When does a Dirac level dive? Critical couplings of the softened Coulomb field 1/√(r² + 16) in two dimensions

In the continuum in two dimensions (ħ = c = 1, unit mass), the radial Dirac equations are G′ + κG/r = (1 + E − V)F and F′ − κF/r = (1 − E + V)G. Here V = −ζf, with f = 1/√(r² + 16). For κ = −1/2, 1/2 and −3/2, bound the ζ at which the lowest level reaches the lower continuum, E = −1. Errors are relative to that ζ.

Bounds are rounded outwards (lower ones down, upper ones up). Errors come from the printed numbers.

At E = −1, eliminating F leaves the form ∫[(G′ + κG/r)²/(ζf) + (2 − ζf)G²] dr, which is positive until the level dives. Completing the square with any y(r) gives ζ ≥ inf L, where L = (2 + y′ − 2κy/r)/((1 + y²)f). Setting the form to zero for a trial G, with averages in G², gives ζ ≤ (1 + √(1 + PK))/P, with P = ⟨f⟩ and K = ⟨(G′/G + κ/r)²/f⟩. From a simple start, and with coefficients from convex optimization, each step adds the term that does best and can be rounded and proved in interval arithmetic, with near ties going to the shorter formula. A few of the others, picked by rank, are compared with it, using unrounded and uncertified optima. The tables give L at a few radii, the lower bound's error, and the time to round and prove it. Errors are measured from the middle of a validated node count's interval.

Take κ = −1/2.
1. With y = 0.2, L = (2 + 0.2/r)/(1.04f) ≥ 8.69, tightest at r ≈ 1.2.
2. Adding r/√(25 + r²) removes 94% of the error. That gain would be 94% as large with e^(−0.2r) and 35% with r/(4 + r²). The constant drops out. With y = 0.85r/√(25 + r²), y′ + y/r = 0.85(50 + r²)/(25 + r²)^(3/2) and L ≥ 9.32, tightest at r ≈ 1.6.
3. Adding r/(25 + r²) removes 92% of the error. That gain would be 63% as large with r/√(4 + r²) and under 1% with √r. With y = 1.38r/√(25 + r²) − 2.659r/(25 + r²), y′ + y/r = 1.38(50 + r²)/(25 + r²)^(3/2) − 132.95/(25 + r²)² and L ≥ 9.3569, tightest at r ≈ 0 and 2.3.
4. Adding r/√(4 + r²) removes 61% of the error. That gain would be 93% as large with r/(4 + r²) and 31% with r/(0.25 + r²). With y = 1.46r/√(25 + r²) − 3.23r/(25 + r²) + 0.0145r/√(4 + r²), y′ + y/r = 1.46(50 + r²)/(25 + r²)^(3/2) − 161.5/(25 + r²)² + 0.0145(8 + r²)/(4 + r²)^(3/2) and L ≥ 9.359, tightest at r ≈ 1.0.
A node count gives 9.36032 < ζ < 9.36033.
step | L(0.2) | L(0.67) | L(1.4) | L(2.4) | L(4) | error | time
1 | 11.55 | 8.96 | 8.73 | 9.34 | 11.15 | 7.2% | 6 ms
2 | 9.359 | 9.347 | 9.323 | 9.359 | 9.768 | 0.43% | 30 ms
3 | 9.3572 | 9.3582 | 9.3590 | 9.3570 | 9.4108 | 0.037% | 60 ms
4 | 9.3603 | 9.3594 | 9.3594 | 9.3596 | 9.3796 | 0.014% | 90 ms
G = √r e^(−0.61r) has P ≈ 0.228255 and K = ⟨0.61²/f⟩ ≈ 1.65148, so ζ ≤ 9.53 (1.8%). G = √r e^(−0.17r²) has P ≈ 0.231515 and K = ⟨(0.34r)²/f⟩ ≈ 1.58392, so ζ ≤ 9.3690 (0.093%).

Take κ = 1/2.
1. With y = −0.2, L = (2 + 0.2/r)/(1.04f) ≥ 8.6, tightest at r ≈ 1.2.
2. Adding 1/√r removes 93% of the error. That gain would be 96% as large with 1/(0.5 + r). With y = 1.1 − 1.7/√r, y′ − y/r = −1.1/r + 2.55/r^(3/2) and L ≥ 10.38, tightest at r ≈ 0.67 and 2.3.
3. Adding r e^(−0.5r) removes 66% of the error. That gain would be 80% as large with r/(0.5 + r). With y = 1.37 − 1.8/√r − 0.255r e^(−0.5r), y′ − y/r = −1.37/r + 2.7/r^(3/2) + 0.1275r e^(−0.5r) and L ≥ 10.469, tightest at r ≈ 0.98 and 2.9.
A node count gives 10.5150 < ζ < 10.5151.
step | L(0.3) | L(1.1) | L(2) | L(3) | L(5) | error | time
1 | 10.3 | 8.7 | 9.0 | 9.9 | 12.6 | 18% | 6 ms
2 | 11.08 | 10.48 | 10.41 | 10.47 | 11.53 | 1.3% | 50 ms
3 | 11.310 | 10.472 | 10.484 | 10.473 | 10.672 | 0.44% | 0.1 s
G = r^(3/2) e^(−0.84r) has P ≈ 0.213829 and K = ⟨(2/r − 0.84)²/f⟩ ≈ 2.92843, so ζ ≤ 10.65 (1.3%). G = r^(5/2) e^(−1.3r) has P ≈ 0.215682 and K = ⟨(3/r − 1.3)²/f⟩ ≈ 2.86839, so ζ ≤ 10.536 (0.20%).

Take κ = −3/2.
1. With y = 0.3, L = (2 + 0.9/r)/(1.09f) ≥ 10.04, tightest at r ≈ 1.9.
2. Adding r/√(100 + r²) removes 98% of the error. That gain would be 99% as large with r/(100 + r²). With y = 0.01 + 1.6077r/√(100 + r²), y′ + 3y/r = 0.03/r + 1.6077(400 + 3r²)/(100 + r²)^(3/2) and L ≥ 10.671, tightest at r ≈ 1.6 and 5.1.
3. Adding r/(25 + r²) removes 88% of the error. That gain would be 97% as large with r/√(25 + r²). With y = 0.0008 + 1.54r/√(100 + r²) + 0.3216r/(25 + r²), y′ + 3y/r = 0.0024/r + 1.54(400 + 3r²)/(100 + r²)^(3/2) + 0.6432(50 + r²)/(25 + r²)² and L ≥ 10.6808, tightest at r ≈ 1.3 and 3.2.
A node count gives 10.68211 < ζ < 10.68212.
step | L(0.6) | L(1.3) | L(2.1) | L(3.2) | L(5) | error | time
1 | 12.99 | 10.39 | 10.07 | 10.72 | 12.81 | 6.0% | 6 ms
2 | 10.764 | 10.676 | 10.676 | 10.686 | 10.672 | 0.10% | 40 ms
3 | 10.6860 | 10.6808 | 10.6815 | 10.6809 | 10.7077 | 0.012% | 70 ms
G = r^(3/2) e^(−0.85r) has P ≈ 0.214428 and K = ⟨0.85²/f⟩ ≈ 3.42516, so ζ ≤ 10.81 (1.2%). G = r^(3/2) e^(−0.17r²) has P ≈ 0.216315 and K = ⟨(0.34r)²/f⟩ ≈ 3.37141, so ζ ≤ 10.703 (0.20%).

The local and trial bounds alone prove that κ = −1/2 dives before κ = 1/2, and prove that κ = 1/2 dives before κ = −3/2.